7 repelling beads joined by 11 springs

Classical beads a to g move in a plane. Each of the springs ab, af, ag, bc, bf, cd, cg, de, dg, ef, eg has the energy r²/2, and each of the 21 pairs of beads adds −ln r, r being their distance. Springs can cross. Enclose the lowest energy E₀.

Bounds are rounded outwards (lower ones down, upper ones up), the best c down, and energies in other dimensions up. Unless stated otherwise, gaps come from the printed bounds.

For any w > 0, −ln r ≥ m(w) − wr²/2 with m = (1 + ln w)/2, and equality at w = 1/r². Giving each pair a weight w leaves Σ m(w) plus a quadratic form in the positions, with the matrix Ω = L − L(w), where L is the springs' graph Laplacian and L(w) that of the weights. So Ω ⪰ 0 proves E₀ ≥ Σ m(w).

Equal weights. The degrees are 3, 3, 3, 3, 3, 3, 4, and det(λ − L) = λ(λ² − 6λ + 7)(λ² − 7λ + 11)(λ² − 9λ + 19). Its lowest nonzero root, 1.5858, must cover the eigenvalue 7w of L(w), so w = 0.2265 (rounded down) and E₀ ≥ −5.10.

Paths. There are 11, 10 pairs at graph distances D = 1, 2. Try w = c/D². By Cauchy–Schwarz a pair's r² is at most D times the sum of r² along a shortest path, so it loads each spring there by c/D, shared equally among such paths. The loads, divided by c, are
ag bc ef: 1 + 3/2 = 2.5
bf: 1 + 2/2 = 2
cd cg de eg: 1 + (3/2)/2 = 1.75
ab af dg: 1 + 1/2 = 1.5
Loads up to 1 keep Ω ⪰ 0, so c ≈ 0.4000. The unrounded c gives m ≈ 0.0419, −0.6513 and E₀ ≥ −6.06. Testing Ω directly allows c = 0.5395, for −2.92.

Free weights. E is convex in the Gram matrix of the beads, so its minimum in 6 dimensions is easy to find, and its unrounded distances give the best w, here rounded down.
pairs | D | r | w | m | r in 2D
ab af | 1 | 1.114 | 0.805 | 0.3915 | 0.91
ag | 1 | 1.686 | 0.351 | −0.0235 | 1.82
bc ef | 1 | 1.708 | 0.342 | −0.0365 | 1.67
bf | 1 | 1.384 | 0.521 | 0.1740 | 1.67
cd de | 1 | 1.382 | 0.523 | 0.1759 | 1.42
cg eg | 1 | 1.198 | 0.697 | 0.3195 | 1.12
dg | 1 | 1.112 | 0.808 | 0.3934 | 1.08
ac ae | 2 | 2.135 | 0.219 | −0.2593 | 2.29
ad | 2 | 2.732 | 0.133 | −0.5087 | 2.89
bd df | 2 | 2.697 | 0.137 | −0.4939 | 2.67
be cf | 2 | 2.397 | 0.174 | −0.3743 | 2.54
bg fg | 2 | 1.925 | 0.269 | −0.1565 | 1.68
ce | 2 | 2.043 | 0.239 | −0.2156 | 2.21
Ω has the diagonal 0.468, 0.752, 0.806, 0.739, 0.806, 0.752, 0.909, and exact elimination finds only the positive pivots 0.468, 0.671, 0.225, 0.01, 0.01, 0.003. So E₀ ≥ −1.05. Weights of 14 digits (<0.01 s) give −1.03, and with the best of 150 descents in 2D,
−1.03 ≤ E₀ ≤ −0.82.

Relative to the spring energy, which the virial theorem fixes at 10.5, the gap is 41% with equal weights, 50% with paths, 20% with the best c and 2.0% with free weights. The relaxed optimum spans 3 dimensions (numerically), with Σx² = 6.92, 3.04, 0.778 along its principal axes. The trial has Σx² = 7.24, 3.84. Of the gap, from unrounded values, 5.6% is the quadratic form Ω, and the tangents lose 94.4%, led by the rows of ab (36.1%), bf (19.2%) and bg (16.9%). The best energies found in 1D (2.31) and in 3D (−1.02) obey the same bound.